An electron in a hard sphere with an electric field and a magnetic field

In atomic units and without spin, H = ½(p + A)² + 20z, with A = 2(−y, x, 0), in the continuum ball r < 1, with ψ = 0 at its wall. Enclose E, the lowest level with L_z = −2. Levels are counted within that sector.

Bounds are rounded outwards (lower ones and floors down, upper ones up). Gaps come from the printed numbers.

Split off U = 20z + 2(x² + y²), which is at least −20 in the ball. The rest, including 2L_z, separates, and local energies bound its first levels:
level | orbital | at least | with U = −20
1 | 3d | 12.60 | −7.40
2 | 4f | 20.41 | 0.41
3 | 5g | 29.47 | 9.47
4 | 4d | 37.35 | 17.35
5 | 6h | 39.76 | 19.76
6 | 5f | 50.25 | 30.25

Try f = r²(1 − r)Y(2, −2), where Y(ℓ, m) are normalized spherical harmonics with Condon–Shortley signs.
  zY(2, −2) = r[(√7/7)Y(3, −2)], and ⟨r⟩ = 7/10.
  (x² + y²)Y(2, −2) = r²[(6/7)Y(2, −2) − (2√3/21)Y(4, −2)], and ⟨r²⟩ = 28/55.
With ⟨½p²⟩ = 18, E ≤ 18 − 4 + 48/55 ≤ 14.88, and the variance is 163.4. Temple's bound E ≥ ⟨H⟩ − variance/(ρ − ⟨H⟩) needs a floor ρ under level 2 but above ⟨H⟩, and 0.41 is too low.

To raise it, replace U by sU − 20(1 − s), so that every level rises with s. A floor ρ for one level then stays valid at larger s. There, each negative root of (H − ρ)v = μ(H − ρ)²v in a basis gives a floor ρ + 1/μ for one of the levels below (Lehmann). With 105 polynomials, and each s chosen beforehand from their Ritz values:
s | floor used | new floors, from level 1 | seconds, given the matrices
0.45 | 30.25 for level 6 | 1.30, 9.49, 18.67, 26.39, 29.02 | 0.005
0.55 | 29.02 for level 5 | 3.07, 11.44, 20.70, 28.32 | 0.005
0.9 | 28.32 for level 4 | 8.83, 18.07, 27.68 | 0.005
1 | 27.68 for level 3 | 10.37, 19.90 | 0.004
With ρ = 19.90 as the floor for level 2, the single function f gives E ≥ 14.873 − 163.4/5.027 ≥ −18. Three orthogonal functions, each normalized, do better:
function | row of H | row of H² | coefficient
r²(1 − r)Y(2, −2) | 14.873, 6.830, 5.394 | 384.60, 793.68, 224.72 | 30
r²(1 − r)(r − 7/10)Y(2, −2) | 6.830, 44.964, 1.952 | 793.68, 3732.77, 231.07 | −7
r³(1 − r)Y(3, −2) | 5.394, 1.952, 24.269 | 224.72, 231.07, 1046.90 | −1
That mixture has ⟨H⟩ ≈ 12448.293/950 ≈ 13.103, ⟨H²⟩ ≈ 186498.81/950 ≈ 196.31 and variance 24.6, so 9.4 ≤ E ≤ 13.2.

Lehmann's lower bound is Temple's for the best mixture. Here it and Ritz's upper bound use polynomials in r, x, y and z that vanish at the wall, and Δ ≈ 9.53 is the distance to level 2.
degree | functions | Lehmann from 19.90 | Ritz | gap/Δ | seconds, given the matrices
3 | 1 | −18 | 15 | 3.5 | 0.003
4 | 3 | 9.5 | 11.6 | 0.22 | 0.003
5 | 6 | 10.22 | 10.57 | 0.037 | 0.003
6 | 10 | 10.350 | 10.395 | 0.0047 | 0.003
7 | 15 | 10.3707 | 10.3745 | 4.0e-4 | 0.004
9 | 28 | 10.372569 | 10.372649 | 8.4e-6 | 0.004
11 | 45 | 10.37264300 | 10.37264330 | 3.1e-8 | 0.005
The first floor, 0.41, is below E itself.

The best function has ⟨z⟩ ≈ −0.275 (f has 0) and ⟨x² + y²⟩ ≈ 0.340 (f has 0.436), and its largest weights are 0.7153 on Y(2, −2), 0.2509 on Y(3, −2), 0.0316 on Y(4, −2), 0.0021 on Y(5, −2) and 8.2e-5 on Y(6, −2) (uncertified).

Scaling the applied fields:
factor | steps in s | level 2's floor before | after | lower | upper
0.1 | 1 | 22.01 | 24.01 | 16.1842 | 16.1843
0.3 | 1 | 17.21 | 23.17 | 15.1905 | 15.1906
0.7 | 2 | 7.61 | 21.38 | 12.6659 | 12.6660
1 | 4 | 0.41 | 19.90 | 10.3726 | 10.3727
1.3 | 4 | −6.79 | 18.28 | 7.8075 | 7.8076